Vibrational levels v = 0 to 6 of ¹¹⁴Cd¹⁸O

The ³Π state of ¹¹⁴Cd¹⁸O, not rotating and with electron spin ignored, is modelled in cm⁻¹ on the whole line by

H = −4.783 d²/dx² + V, V = 6890y² + 300y³ − 200y⁴ − 300y⁵, y = 1 − e⁻ˣ < 1.

Here x = 2.1(r − 2.127) for a bond length r in Å, and the reduced mass 15.543 u gives the kinetic coefficient K = 4.783. V was fitted to B3LYP/def2-TZVPP energies from 1.89 to 2.61 Å (rms error 2 cm⁻¹ about its unrounded minimum) and made to keep a single well outside that range; the rounded numbers define H.

Enclose the eigenvalues E₀ < … < E₆. Could a single Morse curve have these 7 levels? All claims are about this model, not about experiment.

Bounds, including derived ones and any figure marked "at least", are rounded outwards (lower ones down, upper ones up). Unless stated otherwise, widths and differences come from the printed numbers.

A lower bound on E₆ from a trial function needs one on E₇ first. The Morse curve M = 6680(y + 0.0006)² − 1 lies under V, since V − M ≈ 0.9976 − 8.016y + 210y² + 300y³ − 200y⁴ − 300y⁵ is never negative for y ≤ 1 (Sturm's theorem). Its levels, 357.7082(v + ½) − 4.783(v + ½)² − 1, are lower bounds by the min–max principle: E₀ ≥ 176.6, E₁ ≥ 524.8, E₂ ≥ 863.3, E₃ ≥ 1192.3, E₄ ≥ 1511.8, E₅ ≥ 1821.7, E₆ ≥ 2122.0 and E₇ ≥ 2412.7.

As trial functions take φ_v = exp(−(37.45 − v)x − 37.83e⁻ˣ) L_v^(74.9 − 2v)(75.66e⁻ˣ), with L a Laguerre polynomial. They are the eigenfunctions of a Morse curve close to 6845(y + 0.00317)², and their mean energies ε and variances σ² are rational. Kato's inequalities, ε − σ²/(β − ε) ≤ E_v ≤ ε + σ²/(ε − α) for E_(v−1) ≤ α < ε < β ≤ E_(v+1), pass each level's best bound so far to its neighbour. Going down, the first step is 2158.5355 − 46.521/(2412.7 − 2158.5355) for E₆. Going up from E₀ ≤ 180.324, the first step is 533.9386 + 28.35/353.6146 for E₁.

v | ε | σ² | lower | upper
0 | 180.3239 | 14.79 | 180.282 | 180.324
1 | 533.9386 | 28.35 | 533.856 | 534.019
2 | 878.0844 | 25.29 | 878.008 | 878.158
3 | 1212.6845 | 20.69 | 1212.620 | 1212.747
4 | 1537.6684 | 21.76 | 1537.599 | 1537.736
5 | 1852.9716 | 30.62 | 1852.871 | 1853.069
6 | 2158.5355 | 46.521 | 2158.352 | 2158.688

Lehmann's method uses all functions at once: if (H − λ)(H − 2412.7) is negative on a j-dimensional space, at least j levels lie between λ and 2412.7, and as at most 7 lie below that, E_(7−j) > λ. Take exp(−(31.45 + k)x − 37.83e⁻ˣ) for k = 0, …, N − 1, which span φ₀ to φ₆ at N = 7. With Ritz values from above, the widths for some of the levels, in parts per million of the fundamental (353.7 cm⁻¹), are as follows. The first row is the table above, and the others are taken before rounding. Only the first row's time includes optimizing the exponents.

functions | E₀ | E₁ | E₃ | E₄ | E₅ | E₆ | time
one each | 120 | 460 | 360 | 390 | 560 | 950 | 600 ms
N = 7 | 0.0045 | 0.24 | 21 | 50 | 110 | 420 | 7 ms
N = 11 | <0.001 | <0.001 | <0.001 | <0.001 | 0.015 | 12 | 10 ms
N = 15 | <0.001 | <0.001 | <0.001 | <0.001 | <0.001 | 0.0081 | 20 ms

Combining the same 7 functions divides the width by 27000 for E₀, and by 2.3 for E₆. For v = 2 and 3, ε is provably below E_v (by up to 0.0097), so the mean alone would have been a false upper bound. The best of these enclosures for ¹¹⁴Cd¹⁸O, rounded outwards, are:

v | E_v | E_v − 2E_(v−1) + E_(v−2)
0 | [180.28564, 180.28565] | –
1 | [533.93770, 533.93771] | –
2 | [878.09413, 878.09414] | [−9.49565, −9.49561]
3 | [1212.68948, 1212.68949] | [−9.56110, −9.56106]
4 | [1537.66139, 1537.66140] | [−9.62346, −9.62342]
5 | [1852.95081, 1852.95082] | [−9.68251, −9.68247]
6 | [2158.50223, 2158.50224] | [−9.73802, −9.73798]

A Morse spectrum has equal second differences, so these levels are not one. Extrapolating it from the lowest three gives 15E₂ − 24E₁ + 10E₀ for v = 6. That lies in [2159.76331, 2159.76380], and is too high by at least 1.2 cm⁻¹.

Gaps and ratios use the printed bounds unless stated. Intermediate decimals and uncertified values are each rounded from full precision.